Conserved strings in an Ising–XXZ model on a graph of six sites and seven bonds

Each site has a spin ½ with Pauli matrices X, Y, Z, and a string is a product of these. Find the lowest eigenvalue E₀, and the next, of
  (a) H = −Z₁Z₂ − Z₂Z₃ − Z₃Z₄ − Z₃Z₅ − Z₄Z₅ − Z₄Z₆ − Z₅Z₆ + 2X₄X₅ + 2Y₄Y₅ + 2X₁X₂ + 2Y₁Y₂
  (b) H = −3Z₁Z₂ + 2Z₂Z₃ − 3Z₃Z₄ − 3Z₃Z₅ − Z₄Z₅ − Z₄Z₆ − Z₅Z₆ + 2X₄X₅ + 2Y₄Y₅ + 2X₁X₂ + 2Y₁Y₂
  (c) H = Z₁Z₂ + Z₂Z₃ + Z₃Z₄ + Z₃Z₅ + Z₄Z₅ + Z₄Z₆ + Z₅Z₆ + 2X₄X₅ + 2Y₄Y₅ + 2X₁X₂ + 2Y₁Y₂
  (d) H = −2Z₁Z₂ − 4Z₂Z₃ − 2Z₃Z₄ − 2Z₃Z₅ − 2Z₄Z₅ − 4Z₄Z₆ − 4Z₅Z₆ + 2X₁X₂ + 2Y₁Y₂ + 3X₄X₅ + 3Y₄Y₅

Lower bounds are rounded down. Percentages come from the rounded numbers as printed.

(a) A sum Σ aP of mutually anticommuting strings squares to Σ a², so it is at least −√(Σ a²). Splitting the terms into such groups,
  2Y₁Y₂ − Z₂Z₃ ≥ −√(4 + 1) = −√5
  2X₄X₅ − Z₃Z₅ ≥ −√(4 + 1) = −√5
  2Y₄Y₅ − Z₄Z₆ ≥ −√(4 + 1) = −√5
  2X₁X₂ − Z₁Z₂ − Z₃Z₄ − Z₄Z₅ − Z₅Z₆ ≥ −6 (term by term)
and E₀ ≥ −6 − 3√5 ≥ −12.7083.

The independent strings q₁ = Z₁Z₂, q₂ = Z₄Z₅ and q₃ = Z₃Z₆ commute with each other and with every term, so each can be set to ±1. Since Z₃Z₅ = q₂·Z₃Z₄, Z₄Z₆ = q₃·Z₃Z₄, Z₅Z₆ = q₂q₃·Z₃Z₄, Y₄Y₅ = −q₂·X₄X₅, Y₁Y₂ = −q₁·X₁X₂, Z₁Z₂ = q₁, Z₄Z₅ = q₂,
  H = −q₁ − q₂ − Z₂Z₃ + (2 − 2q₁)X₁X₂ + (−1 − q₂ − q₃ − q₂q₃)Z₃Z₄ + (2 − 2q₂)X₄X₅.
Here Z₂Z₃ and X₁X₂ anticommute, and Z₃Z₄ and X₄X₅ anticommute, while the two groups commute. In a sector both groups and their product are traceless, so each gives a square root with either sign.

Each row is a sector. Its lowest level is the constant, if any, minus the length of each vector of coefficients.
q₁ q₂ q₃ | constant | coefficients of Z₂Z₃, X₁X₂ | coefficients of Z₃Z₄, X₄X₅ | lowest level
+ + + | −2 | (−1, 0) | (−4, 0) | −7
+ + − | −2 | (−1, 0) | (0, 0) | −3
+ − + | 0 | (−1, 0) | (0, 4) | −5
+ − − | 0 | (−1, 0) | (0, 4) | −5
− + + | 0 | (−1, 4) | (−4, 0) | −4 − √17 ≈ −8.123
− + − | 0 | (−1, 4) | (0, 0) | −√17 ≈ −4.123
− − + | 2 | (−1, 4) | (0, 4) | −2 − √17 ≈ −6.123
− − − | 2 | (−1, 4) | (0, 4) | −2 − √17 ≈ −6.123

Each choice of the q's and of the roots' signs holds two states. So E₀ = −4 − √17 ≈ −8.1231, with two states. The next level is −7, and the gap is −3 + √17 ≈ 1.1231. The first bound was 56% too low.

(b) Grouping the terms,
  2Y₁Y₂ + 2Z₂Z₃ ≥ −√(4 + 4) = −2√2
  −3Z₃Z₄ + 2X₄X₅ ≥ −√(9 + 4) = −√13
  −3Z₃Z₅ + 2Y₄Y₅ ≥ −√(9 + 4) = −√13
  2X₁X₂ − 3Z₁Z₂ − Z₄Z₅ − Z₄Z₆ − Z₅Z₆ ≥ −8 (term by term)
and E₀ ≥ −8 − 2√2 − 2√13 ≥ −18.0396.

As before,
  H = −3q₁ − q₂ + 2Z₂Z₃ + (2 − 2q₁)X₁X₂ + (−3 − 3q₂ − q₃ − q₂q₃)Z₃Z₄ + (2 − 2q₂)X₄X₅.

q₁ q₂ q₃ | constant | coefficients of Z₂Z₃, X₁X₂ | coefficients of Z₃Z₄, X₄X₅ | lowest level
+ + + | −4 | (2, 0) | (−8, 0) | −14
+ + − | −4 | (2, 0) | (−4, 0) | −10
+ − + | −2 | (2, 0) | (0, 4) | −8
+ − − | −2 | (2, 0) | (0, 4) | −8
− + + | 2 | (2, 4) | (−8, 0) | −6 − 2√5 ≈ −10.472
− + − | 2 | (2, 4) | (−4, 0) | −2 − 2√5 ≈ −6.472
− − + | 4 | (2, 4) | (0, 4) | −2√5 ≈ −4.472
− − − | 4 | (2, 4) | (0, 4) | −2√5 ≈ −4.472

Each choice of the q's and of the roots' signs holds two states. So E₀ = −14, with two states. The next level is −6 − 2√5, and the gap is 8 − 2√5 ≈ 3.5279. The first bound was 29% too low.

(c) Grouping the terms,
  2Y₁Y₂ + Z₂Z₃ ≥ −√(4 + 1) = −√5
  2X₄X₅ + Z₃Z₅ ≥ −√(4 + 1) = −√5
  2Y₄Y₅ + Z₄Z₆ ≥ −√(4 + 1) = −√5
  2X₁X₂ + Z₁Z₂ + Z₃Z₄ + Z₄Z₅ + Z₅Z₆ ≥ −6 (term by term)
and E₀ ≥ −6 − 3√5 ≥ −12.7083.

As before,
  H = q₁ + q₂ + Z₂Z₃ + (2 − 2q₁)X₁X₂ + (1 + q₂ + q₃ + q₂q₃)Z₃Z₄ + (2 − 2q₂)X₄X₅.

q₁ q₂ q₃ | constant | coefficients of Z₂Z₃, X₁X₂ | coefficients of Z₃Z₄, X₄X₅ | lowest level
+ + + | 2 | (1, 0) | (4, 0) | −3
+ + − | 2 | (1, 0) | (0, 0) | 1
+ − + | 0 | (1, 0) | (0, 4) | −5
+ − − | 0 | (1, 0) | (0, 4) | −5
− + + | 0 | (1, 4) | (4, 0) | −4 − √17 ≈ −8.123
− + − | 0 | (1, 4) | (0, 0) | −√17 ≈ −4.123
− − + | −2 | (1, 4) | (0, 4) | −6 − √17 ≈ −10.123
− − − | −2 | (1, 4) | (0, 4) | −6 − √17 ≈ −10.123

Each choice of the q's and of the roots' signs holds two states. So E₀ = −6 − √17 ≈ −10.1231, with four states. The next level is −4 − √17, and the gap is 2. The first bound was 26% too low.

(d) Grouping the terms,
  2Y₁Y₂ − 4Z₂Z₃ ≥ −√(4 + 16) = −2√5
  3X₄X₅ − 4Z₄Z₆ ≥ −√(9 + 16) = −5
  3Y₄Y₅ − 4Z₅Z₆ ≥ −√(9 + 16) = −5
  2X₁X₂ − 2Z₁Z₂ − 2Z₃Z₄ − 2Z₃Z₅ − 2Z₄Z₅ ≥ −10 (term by term)
and E₀ ≥ −20 − 2√5 ≥ −24.4722.

Since Z₃Z₅ = q₂·Z₃Z₄, Z₄Z₆ = q₃·Z₃Z₄, Z₅Z₆ = q₂q₃·Z₃Z₄, Y₁Y₂ = −q₁·X₁X₂, Y₄Y₅ = −q₂·X₄X₅, Z₁Z₂ = q₁, Z₄Z₅ = q₂,
  H = −2q₁ − 2q₂ − 4Z₂Z₃ + (2 − 2q₁)X₁X₂ + (−2 − 2q₂ − 4q₃ − 4q₂q₃)Z₃Z₄ + (3 − 3q₂)X₄X₅.

q₁ q₂ q₃ | constant | coefficients of Z₂Z₃, X₁X₂ | coefficients of Z₃Z₄, X₄X₅ | lowest level
+ + + | −4 | (−4, 0) | (−12, 0) | −20
+ + − | −4 | (−4, 0) | (4, 0) | −12
+ − + | 0 | (−4, 0) | (0, 6) | −10
+ − − | 0 | (−4, 0) | (0, 6) | −10
− + + | 0 | (−4, 4) | (−12, 0) | −12 − 4√2 ≈ −17.657
− + − | 0 | (−4, 4) | (4, 0) | −4 − 4√2 ≈ −9.657
− − + | 4 | (−4, 4) | (0, 6) | −2 − 4√2 ≈ −7.657
− − − | 4 | (−4, 4) | (0, 6) | −2 − 4√2 ≈ −7.657

Each choice of the q's and of the roots' signs holds two states. So E₀ = −20, with two states. The next level is −12 − 4√2, and the gap is 8 − 4√2 ≈ 2.3431. The first bound was 22% too low.